Closed-walk bounds for the Γ-matrix Kitaev model on a four-coordinated trigonal net, K = (1, 3)

Spins 3/2, each with five anticommuting Hermitian matrices Γ that square to 1, sit on an infinite four-coordinated trigonal net. Its 3D cell has three sites (A1 to A3), and A2(1,0,0) is A2 shifted by (1,0,0) cells. Each cell's six bonds form two symmetry classes:
class 1, K₁ = 1: A1–A2, A1–A3, A2–A3 (making triangles)
class 2, K₂ = 3: A1–A2(1,0,0), A1–A3(0,−1,0), A2–A3(0,0,−1) (making chains)
A site uses a different Γ for each of its bonds in H = Σ K ΓᵢΓⱼ. Bound the ground-state energy per site, e, without assuming a flux sector.

Bounds are rounded outwards (lower ones down, upper ones up). Gaps come from the printed bounds.

Kitaev's mapping turns H into free Majorana fermions with conserved bond signs uᵢⱼ = −uⱼᵢ = ±1. For the best signs, e = −⟨|ε|⟩/2, averaged over the eigenvalues ε of Mᵢⱼ = iKuᵢⱼ. Row sums show |ε| ≤ 8. The moments μₙ = ⟨εⁿ⟩ count closed walks, and odd loops cancel against their reverses. Let w₁, w₂, w₃, w₄, w₅, w₆ be the mean product of iu around these loops, from −1 (π flux) to 1:
w₁: A1–A2(1,0,0)–A3(1,0,0)–A2(1,0,1)–A1(0,0,1)–A3(0,−1,1)–A2(0,−1,1)–A3(0,−1,0), three octagons a cell
w₂: A1–A2–A3–A1(0,1,0)–A2(1,1,0)–A1(1,1,0)–A3(1,0,0)–A2(1,0,0), six octagons a cell
w₃: A1–A2–A3–A2(0,0,1)–A1(0,0,1)–A2(1,0,1)–A3(1,0,0)–A2(1,0,0), three octagons a cell
w₄: A1–A2–A3(0,0,−1)–A1(0,1,−1)–A2(1,1,−1)–A1(1,1,−1)–A3(1,1,−1)–A2(1,1,0)–A1(0,1,0)–A3, three decagons a cell
w₅: A1–A3–A2(0,0,1)–A3(0,0,1)–A1(0,1,1)–A2(1,1,1)–A3(1,1,0)–A1(1,1,0)–A3(1,0,0)–A2(1,0,0), three decagons a cell
w₆: A1–A2–A3–A2(0,0,1)–A3(0,0,1)–A1(0,0,1)–A2(1,0,1)–A3(1,0,0)–A1(1,0,0)–A2(1,0,0), three decagons a cell
With ΣK² = 20 at A1,
  μ₂ = 20
  μ₄ = 636
  μ₆ = 23238
  μ₈ = 912060 + 11664w₁ + 2592w₂ + 1296w₃
  μ₁₀ = 37437390 + 1516320w₁ + 385560w₂ + 192780w₃ + 14580w₄ + 14580w₅ + 1620w₆
  μ₁₂ = 1585139058 + 129225456w₁ + 36624960w₂ + 18312480w₃ + 2449440w₄ + 2484432w₅ + 301320w₆ + 2052864v
where −1 ≤ v ≤ 1 averages the 112 further loops a cell that 12 steps can trace.

Cauchy–Schwarz gives e ≥ −√μ₂/2 ≥ −2.2361. An even polynomial that touches t = |ε| from above at 3 and 6 uses more:
  32076 + 6075t² − 108t⁴ + t⁶ − 26244t = (t − 3)²(t − 6)²(99 + 18t + t²) ≥ 0.
Averaging gives 26244⟨|ε|⟩ ≤ 108126 for any flux. So e ≥ −6007/2916 > −2.0601.

For a trial sector, take u = 1 along each bond as listed, but −1 on A1–A2(1,0,0), A2–A3(0,0,−1), A2(0,0,1)–A3(0,0,1) and A1(0,1,0)–A2(0,1,0), repeated by (1,0,1), (1,0,−1) and (0,2,0). Then w₁ = −1, w₂ = 1, w₃ = −1, w₄ = 1, w₅ = −1 and w₆ = 1, and this sector has μ₄ = 636 and μ₆ = 23238. Hölder's inequality gives e ≤ −√(μ₂³/μ₄)/2 ≤ −1.7733, and polynomials under |ε| of degree 8, 12 and 32 give −1.9311, −1.9685 and −2.0092. An uncertified band sum is −2.0132.

Any even polynomial above |ε| on [0, 8] bounds e from below once every loop is given its worst flux. A linear program picks one of each degree, and Sturm's theorem checks it. The last two columns describe the uncertified optimum, and like the gap they use the loop relations.
degree | loop types | e ≥ | with loop relations | relative gap to −2.0092 | touches at t | w₁, w₂, w₃, w₄
2 | 0 | −2.2361 | −2.2361 | 11% | 4.5 | –
4 | 0 | −2.1397 | −2.1397 | 6.5% | 3.8, 8.0 | –
6 | 0 | −2.0565 | −2.0565 | 2.4% | 2.6, 6.1 | –
8 | 3 | −2.0485 | −2.0475 | 1.9% | 2.4, 6.0, 8.0 | −1, −1, 1
10 | 6 | −2.0303 | −2.0282 | 0.95% | 1.9, 4.5, 6.4 | −1, 1, −1, 1
12 | 29 | −2.0279 | −2.0250 | 0.79% | 1.7, 4.2, 6.4, 8.0 | −1, 0, 0, 1
14 | 145 | −2.0253 | −2.0202 | 0.55% | 1.5, 3.8, 5.7, 6.5 | −1, −0.33, 0.33, 1
Loops of types 1 and 2 merge into one of type 3, whose sign is their product. That relation requires −w₁ − w₂ − w₃ ≤ 1. Without the relations, the optimum at degree 8 has w₁ = −1, w₂ = −1 and w₃ = −1, which makes the left side 3.

The best lower bound is the table's entry for degree 14 with loop relations, from a separate polynomial that isn't printed. So −2.0202 ≤ e ≤ −2.0092. At degree 14 with the loop relations, w₁ ≥ 0.34 would force e ≥ −2.0091, so over 33% of those octagons have π flux. The 0.011 between the bounds is too wide for this energy argument to fix the sign of w₁, w₂ or w₃. Only w₁, w₂ and w₃ were tested in this way.